Building the Kantorovich potential of three electrons on 8 sites of a face-centred cubic lattice

A finite lattice model has three electrons, at most one per site. With coordinates in units of 1/√2, the sites are A (2,0,0), B (1,1,0), C (0,1,1), D (2,1,1), E (1,2,1), F (2,0,2), G (1,1,2), H (2,2,2). The softened Coulomb pair energy 200/√(r² + 1) is rounded to w = 141, 115, 100, 89 at squared distances r² = 1, 2, 3, 4. The mean occupations are ρ = A 0.4, B 0.5, C 0.2, D 0.2, E 0.2, F 0.2, G 0.5, H 0.8. A plan is a mixture of configurations (lists of occupied sites) with these means, and V is the least mean repulsion of any plan. No quantum state with these occupations has less.

The pair energies are
    B   C   D   E   F   G   H
A 141 100 141 100 115 100  89
B     141 141 141 100 115 100
C         115 141 100 141 100
D             141 141 141 141
E                 100 141 141
F                     141 115
G                         141

Given any potential u on the sites, call a configuration's repulsion minus its sum of u its net energy. If c is the lowest of the 56 net energies, averaging gives V ≥ c + Σ u_i ρ_i. Start from the Hartree potential Σ_{j≠i} w_ij ρ_j, rounded: u = A 283, B 299, C 332, D 390, E 370, F 327, G 323, H 256. The lowest is DEF, with c = 382 − 390 − 370 − 327 = −705, so V ≥ −705 + 912.8 = 207.8.

If every lowest configuration has at most k electrons in a set S, but ρ(S) > k, raising u on S by δ gains δ(ρ(S) − k), until a fuller configuration ties. Each step scans many sets for an S with a large gain. It lists the configurations that are lowest, then one that ties with them soonest and its present net energy.
1. S = BGH has ρ = 1.8 but gets none from DEF. BDG has 2 there, at 397 − 299 − 390 − 323 = −615, so δ = 90/2 = 45. Now u = (283, 344, 332, 390, 370, 327, 368, 301), c = −705, V ≥ 288.8.
2. S = ABH has ρ = 1.7 but gets at most 1 from BDG, DEF, DEG. BFH has 2 there, at 315 − 344 − 327 − 301 = −657, so δ = 48. Now u = (331, 392, 332, 390, 370, 327, 368, 349), c = −753, V ≥ 322.4.
3. S = ACDEFGH has ρ = 2.5 but gets 2 from BDG, BFH, BGH. AEG has 3 there, at 341 − 331 − 370 − 368 = −728, so δ = 25. Now u = (356, 392, 357, 415, 395, 352, 393, 374), c = −803, V ≥ 334.9.
4. S = ADH has ρ = 1.4 but gets 1 from AEG, BDG, BFH, BGH. BDH has 2 there, at 382 − 392 − 415 − 374 = −799, so δ = 4. Now u = (360, 392, 357, 419, 395, 352, 393, 378), c = −807, V ≥ 336.5.
5. S = CDEFGH has ρ = 2.1 but gets 2 from AEG, BDG, BDH, BFH, BGH. CDH has 3 there, at 356 − 357 − 419 − 378 = −798, so δ = 9. Now u = (360, 392, 366, 428, 404, 361, 402, 387), c = −825, V ≥ 337.4.
6. S = ADFGH has ρ = 2.1 but gets 2 from AEG, BDG, BDH, BFH, BGH, CDH. AGH has 3 there, at 330 − 360 − 402 − 387 = −819, so δ = 6. Now u = (366, 392, 366, 434, 404, 367, 408, 393), c = −837, V ≥ 338.
7. S = ABC has ρ = 1.1 but gets 1 from AEG, AGH, BDG, BDH, BFH, BGH, CDH. ACH has 2 there, at 289 − 366 − 366 − 393 = −836, so δ = 1. Now u = (367, 393, 367, 434, 404, 367, 408, 393), c = −838, V ≥ 338.1.

The lowest configurations can now be mixed into ρ, and such a plan attains the bound:
probability | configuration | repulsion | sum of u
0.2 | AEG | 100 + 100 + 141 = 341 | 1179
0.2 | BFH | 100 + 100 + 115 = 315 | 1153
0.2 | BGH | 115 + 100 + 141 = 356 | 1194
0.1 | ACH | 100 + 89 + 100 = 289 | 1127
0.1 | AGH | 100 + 89 + 141 = 330 | 1168
0.1 | BDH | 141 + 100 + 141 = 382 | 1220
0.1 | CDH | 115 + 100 + 141 = 356 | 1194
Hence V = 0.2·341 + 0.2·315 + 0.2·356 + 0.1·289 + 0.1·330 + 0.1·382 + 0.1·356 = 338.1, which is 117.95 below the mean field, Σ_{i<j} w_ij ρ_i ρ_j = 456.05. Relative to that 117.95, the gap was 110% initially, 13% after step 2, 1.4% after step 4 and 0.085% after step 6.

A state with this density exceeds V by its mean net energy above c. The next configurations are AEH (4 above), ADG (11 above), ABH (15 above), ADE (15 above), ADH (15 above) and AEF (15 above), which ties with three others. So any state with this density, quantum or classical, whose repulsion is at most 338.5 has at least 90% of its probability on the eight lowest ones.